Boundary terms in a cluster bound for the depleted Kondo model on the chain of edge-sharing hexagons at n = 1

Spin-½ electrons move on an infinite one-dimensional lattice with sites A, B, C and D in each cell. Each site i of kind B or C also has a localized spin ½, labelled i′. Each cell's bonds, with the far end's cell offset in brackets, are of three types:
  α (legs): A–B, B–A(1)
  β (legs): C–D, D–C(1)
  γ (rungs): A–C
Coordination numbers are 3 for A and C, and 2 for B and D.

  H = −Σ_bonds t T_ij + Σ_sites J_K S_i·S_i′,

with T_ij = Σ_σ (c†_iσ c_jσ + h.c.) and S_i the spin at i. Here t = 1; J_K = 0 on A and D; J_K = 2 on B and C. There is n = 1 electron per site, and e is the ground-state energy per site.

Take the clusters I = A0 B0 C0 and II = A0 C0 D0, with sites numbered 1 to 3 in that order. Sites are named by position, so B1 is site B of cell 1. Which equalities between the means of equivalent operators raise their lower bound on e most, starting from equal weights?

Bounds are rounded outwards (lower ones down, upper ones up). Gaps and percentages come from the printed numbers.

Averaging a ground state over the lattice's symmetries keeps its energy and gives equivalent terms equal means. So if a cluster operator h has the same total coefficient, for each type of term, as one cell of H, then 4e = ⟨h⟩, which is at least the lowest level λ of h over all sectors of particle number and Sᶻ. Particle–hole symmetry makes a chemical potential unnecessary. A cluster's means refer to the lowest state of h, or to a mixture if there are several. Cluster I has the bonds α 12, γ 13. Cluster II has the bonds β 23, γ 12. Equal weights on all their symmetric copies give
  h on I = −2 T_12 − 0.5 T_13 + 2 S_2·S_2′ + S_3·S_3′,
  h on II = −2 T_23 − 0.5 T_12 + S_2·S_2′,
and, adding the two λ, e ≥ −2.2804. The largest sector has 28 states. Some of the means that should agree are (uncertified)
  S_3·S_3′ in I −0.714, S_2·S_2′ in II −0.055;
  T_13 in I 0.413, T_12 in II 0.482.

Upper bounds come from trial states. Uncorrelated sites, filled at random so as to minimize just the on-site terms, have energy −0.75. A Fermi sea among frozen local spins (a net spin of 0.24 per site) gives e ≤ −1.4426. Matrix-product states of bond dimension 16, 40 and 100 give e ≤ −1.5093, −1.5438 and −1.5478, the last with Sᶻ = 1 per cell. A gap is the distance from a lower bound to −1.5478, relative to the energy −0.75 + 1.5478 = 0.7978 gained over the uncorrelated sites.

If operators F and G are equivalent in the lattice, a multiple of F − G may be added to h, and the best one forces ⟨F⟩ = ⟨G⟩. We write q_i = n_i − 1 and Y_ij = Σ_σ (c†_iσ c_jσ + h.c.)(n_i,−σ − n_j,−σ)². For the five types of operator whose means disagree most, among simple ones on up to three orbitals, imposing just the most violated relation gives
  S_2·S_2′ in II − S_3·S_3′ in I, with mean 0.659: e ≥ −2.1587;
  q_2² in II − q_3² in I, with mean 0.451: e ≥ −2.2011;
  q_1² S_2·S_2′ in II − q_1² S_3·S_3′ in I, with mean 0.300: e ≥ −2.2106;
  q_1² q_2² in II − q_1² q_3² in I, with mean 0.222: e ≥ −2.2804;
  S_1·S_3′ in I − S_1·S_2′ in II, with mean 0.127: e ≥ −2.2804.
Each step below makes such trials and keeps the best, reoptimizing all coefficients. An arrow is a translation, and ~ another symmetry.
step | F | G | their sites | ⟨F⟩, ⟨G⟩ before | both after | lower bound | its rise as a share of the starting gap
1 | S_2·S_2′ in II | S_3·S_3′ in I | C0 → C0 | −0.055, −0.714 | −0.127 | −2.1587 | 17%
2 | Y_13 in I | Y_12 in II | A0 C0 → A0 C0 | 0.708, 0.232 | 0.427 | −2.1434 | 2.1%
3 | q_2² in II | q_3² in I | C0 → C0 | 0.470, 0.075 | 0.466 | −2.1384 | 0.7%
4 | S_1·S_2′ in II | S_1·S_3′ in I | A0 C0 → A0 C0 | 0.227, −0.042 | 0.037 | −2.1365 | 0.3%
5 | S_1·S_2 in II | S_1·S_3 in I | A0 C0 → A0 C0 | −0.041, −0.080 | −0.064 | −2.1342 | 0.3%
6 | q_1² in I | q_1² in II | A0 → A0 | 0.483, 0.079 | 0.484 | −2.1333 | 0.1%
7 | q_3² S_1·S_3′ in I | q_2² S_1·S_2′ in II | C0 A0 → C0 A0 | 0.018, 0.011 | 0.009 | −2.1330 | 0.04%
8 | q_1² q_2² in II | q_1² q_3² in I | A0 C0 → A0 C0 | 0.233, 0.226 | 0.229 | −2.1328 | 0.03%

Steps 2, 3, 4, 5, 6, 7 and 8 bring in operators that h did not contain. Rounded to three decimals, the final certificate adds to h
  1.007(S_2·S_2′ in II − S_3·S_3′ in I) + 0.135(Y_13 in I − Y_12 in II) − 0.089(q_2² in II − q_3² in I) + 0.205(S_1·S_2′ in II − S_1·S_3′ in I) + 0.656(S_1·S_2 in II − S_1·S_3 in I) + 0.114(q_1² in I − q_1² in II) + 0.201(q_3² S_1·S_3′ in I − q_2² S_1·S_2′ in II) + 0.222(q_1² q_2² in II − q_1² q_3² in I).
With 0, 1, 2, … electrons the lowest levels are about −0.02, −2.90, −4.181, −4.181, −4.181, −2.90, −0.02 on I; 0.02, −3.02, −4.350, −4.350, −4.350, −3.02, 0.02 on II. The proved minima give e ≥ [−4.1814 − 4.3500]/4 ≥ −2.1329. A separate certificate, not shown, has less rounded coefficients, and its own minima over all particle numbers give −2.1328.

Optimizing the weights of H's terms imposes 2 relations and gives −2.1447. Whole families (on any orbitals, primed or not), with P_ij = c†_i↑ c†_i↓ c_j↓ c_j↑ + h.c., add to that:
family | more relations | lower bound | share of that gap closed
+ S_i·S_j | 2 | −2.1352 | 1.6%
+ q_i² | 2 | −2.1377 | 1.2%
+ Y_ij | 1 | −2.1432 | 0.3%
+ the families on up to two orbitals together | 8 | −2.1330 | 2.0%
+ the families on up to three orbitals together | 10 | −2.1327 | 2.0%
The single families' largest mismatches at the optimized weights are S_1·S_3′ in I 0.020 against S_1·S_2′ in II −0.603; q_2² in II 0.472 against q_3² in I 0.070; Y_13 in I 0.456 against Y_12 in II 0.239.
The families q_i² q_j², P_ij, q_i q_j and q_k² S_i·S_j, with five relations in all, gain next to nothing alone and have no row. The last row took 0.1 s from a warm start, and the eight chosen relations reach 99.9% of its gain over their starting point.

The gap 0.5849 of the best bound splits among the terms of H by the difference of their uncertified means:
term | coefficient per site | mean in the bound | in the best trial state | part of the gap
S_i·S_i′ on B | 0.5 | −0.163 | −0.366 | −0.102
S_i·S_i′ on C | 0.5 | −0.131 | −0.213 | −0.041
T_ij on α bonds | −0.5 | 1.840 | 1.010 | 0.415
T_ij on β bonds | −0.5 | 1.830 | 1.057 | 0.387
T_ij on γ bonds | −0.25 | 0.603 | 0.899 | −0.074

Result: −2.1327 ≤ e ≤ −1.5478, a gap of 73%. The lower bound comes from adding the families on up to three orbitals together, by a separate certificate that is not shown. The best mean-field energy found, −1.4426, is too high by 0.1052 to 0.6901.